Building a superpotential for a Martin-type power law for bottom–charm mesons, one function at a time

In the continuum in three dimensions, H = −0.4∇² + V(r), in GeV and GeV⁻¹, for a reduced mass of 1.25, with V(r) = 7r^(1/10) − 8. Bound the lowest level E with ℓ = 2 and with ℓ = 4 by factorizing H. Errors are relative to the kinetic energy.

Bounds are rounded outwards (lower ones down, upper ones up). Errors come from the printed numbers, unless stated otherwise.

For ℓ = 2 and any φ(r), let A = d/dr − 3/r + φ. On reduced radial functions H = 0.4A†A + L, where L = V + 0.4(φ′ + 6φ/r − φ²), so E ≥ inf L (Barta), as A†A ≥ 0. If the solution of Au = 0 has a finite norm and energy, it gives the upper bound ⟨L⟩. Maximizing inf L is a convex problem. Of 28 candidate terms, each step adds the one that does best and can be rounded and proved in interval arithmetic, with near ties going to the shorter formula. A few of the others, picked by rank, are compared with it, using unrounded and uncertified optima. The tables give each step's bounds, L at a few radii, and the time to round and prove the lower bound. Errors are measured from the middle of the node count's interval.

1. Alone, r^(1/20) leaves an error of 13%. Using a constant instead would make it 1.1 times as large, and using 1/(10 + r) instead would make it 1.7 times as large. With φ = 0.9r^(1/20), L = 2.178/r^(19/20) − 8 + 6.676r^(1/10) ≥ 0.218, tightest at r ≈ 2.9. Here u = r³ exp(−6r^(21/20)/7).
2. Adding r e^(−0.1r) removes 97% of the error. That gain would be 99% as large with r/√(25 + r²), 51% with 1/(5 + r) and under 1% with 1/r. With φ = 0.33r^(1/20) + 0.2683r e^(−0.1r), L = 0.7986/r^(19/20) − 8 + 6.95644r^(1/10) + 0.75124e^(−0.1r) − 0.010732r e^(−0.1r) − 0.0708312r^(21/20) e^(−0.1r) − 0.028793956r²e^(−0.2r) ≥ 0.2688, tightest at r ≈ 2.3 and 4.4. Here u = r³ exp(−11r^(21/20)/35 + 26.83e^(−0.1r) + 2.683r e^(−0.1r)).
3. Adding r e^(−0.01r²) removes 54% of the error. That gain would be 67% as large with r/(4 + r²), 24% with r e^(−0.5r) and under 1% with 1/r. With φ = 0.254r^(1/20) + 0.475r e^(−0.1r) − 0.13867r e^(−0.01r²), φ′ = 0.0127/r^(19/20) + 0.0475(10 − r)e^(−0.1r) + 0.0027734(r² − 50)e^(−0.01r²) and L ≥ 0.26974, tightest at r ≈ 1.9 and 4.0.
4. Adding r/√(25 + r²) removes 51% of the error. That gain would be 91% as large with r e^(−0.25r²). With φ = 0.228r^(1/20) + 0.69r e^(−0.1r) − 0.15r e^(−0.01r²) − 0.8142r/√(25 + r²), φ′ = 0.0114/r^(19/20) + 0.069(10 − r)e^(−0.1r) + 0.003(r² − 50)e^(−0.01r²) − 20.355/(25 + r²)^(3/2) and L ≥ 0.27014, tightest at r ≈ 2.3 and 4.7.
5. Adding r/√(1 + r²) removes 92% of the error. That gain would be 91% as large with 1/(1 + r). With φ = 0.123r^(1/20) + 0.77r e^(−0.1r) − 0.15r e^(−0.01r²) − 1.1518r/√(25 + r²) + 0.11141r/√(1 + r²), φ′ = 0.00615/r^(19/20) + 0.077(10 − r)e^(−0.1r) + 0.003(r² − 50)e^(−0.01r²) − 28.795/(25 + r²)^(3/2) + 0.11141/(1 + r²)^(3/2) and L ≥ 0.270496, tightest at r ≈ 1.6, 3.2 and 5.2.

A validated node count gives 0.27052596 < E < 0.27052597, with a kinetic energy near 0.394.
step | lower | error | upper | error | L(1) | L(2.3) | L(3.3) | L(4.5) | L(7) | time
1 | 0.218 | 13% | 0.281 | 2.7% | 0.854 | 0.243 | 0.223 | 0.281 | 0.453 | 9 ms
2 | 0.2688 | 0.44% | 0.270562 | 0.0091% | 0.3374 | 0.2688 | 0.2697 | 0.2689 | 0.2930 | 30 ms
3 | 0.26974 | 0.20% | 0.2705300 | 0.0010% | 0.2981 | 0.27015 | 0.27013 | 0.27001 | 0.27591 | 60 ms
4 | 0.27014 | 0.098% | not found | – | 0.2972 | 0.27016 | 0.27031 | 0.27015 | 0.27027 | 90 ms
5 | 0.270496 | 0.0076% | not found | – | 0.27193 | 0.270527 | 0.270497 | 0.270508 | 0.271041 | 0.2 s

Refitting without one term multiplies the final unrounded error by 9000 (r^(1/20)), 58 (r e^(−0.1r)), 29 (r e^(−0.01r²)), 27 (r/√(25 + r²)) and 13 (r/√(1 + r²)). At step 5 the dual optimum (uncertified), the lowest-energy distribution that these terms can't rule out, puts probabilities 0.1235, 0.6550 and 0.2215 at r ≈ 1.61, 3.16 and 5.15. Its ⟨r⟩ ≈ 3.41 and ⟨V⟩ ≈ −0.123 compare with the true 3.41 and −0.123.

For ℓ = 4, L = V + 0.4(φ′ + 10φ/r − φ²).

1. Alone, r^(1/20) leaves an error of 8.2%. Using a constant instead would make it 1.1 times as large, and using 1/(20 + r) instead would make it 1.6 times as large. With φ = 0.9r^(1/20), L = 3.618/r^(19/20) − 8 + 6.676r^(1/10) ≥ 0.625, tightest at r ≈ 4.8. Here u = r⁵ exp(−6r^(21/20)/7).
2. Adding r/√(100 + r²) removes 96% of the error. That gain would be 99% as large with r e^(−0.05r). With φ = 0.436r^(1/20) + 1.174r/√(100 + r²), L = 1.75272/r^(19/20) − 8 + 6.9239616r^(1/10) + 5.1656/√(100 + r²) − 0.4094912r^(21/20)/√(100 + r²) − 0.5513104r²/(100 + r²) − 0.4696r²/(100 + r²)^(3/2) ≥ 0.6575, tightest at r ≈ 4.3 and 7.7. Here u = r⁵ exp(−218r^(21/20)/525 − 1.174√(100 + r²)).
3. Adding r/(1 + r²) removes 72% of the error. That gain would be 98% as large with r e^(−r). With φ = 0.6r^(1/20) + 0.958r/√(100 + r²) − 0.4424r/(1 + r²), φ′ = 0.03/r^(19/20) + 95.8/(100 + r²)^(3/2) + 0.4424(1 + r)(r − 1)/(1 + r²)² and L ≥ 0.65842, tightest at r ≈ 3.7 and 6.3.

A validated node count gives 0.65878198 < E < 0.65878199, with a kinetic energy near 0.412.
step | lower | error | upper | error | L(2) | L(3.9) | L(5.2) | L(6.7) | L(9) | time
1 | 0.625 | 8.2% | 0.6658 | 1.7% | 1.028 | 0.642 | 0.628 | 0.669 | 0.765 | 8 ms
2 | 0.6575 | 0.31% | 0.658816 | 0.0083% | 0.7286 | 0.6579 | 0.6579 | 0.6578 | 0.6586 | 40 ms
3 | 0.65842 | 0.088% | 0.6587853 | 0.00080% | 0.6703 | 0.65846 | 0.65860 | 0.65848 | 0.66329 | 60 ms

At step 3 the dual optimum (uncertified), the lowest-energy distribution that these terms can't rule out, puts probabilities 0.34 and 0.66 at r ≈ 3.60 and 6.17. Its ⟨r⟩ ≈ 5.30 and ⟨V⟩ ≈ 0.247 compare with the true 5.30 and 0.246.

These factorizations alone put the excitation energy between 0.38789 and 0.38829.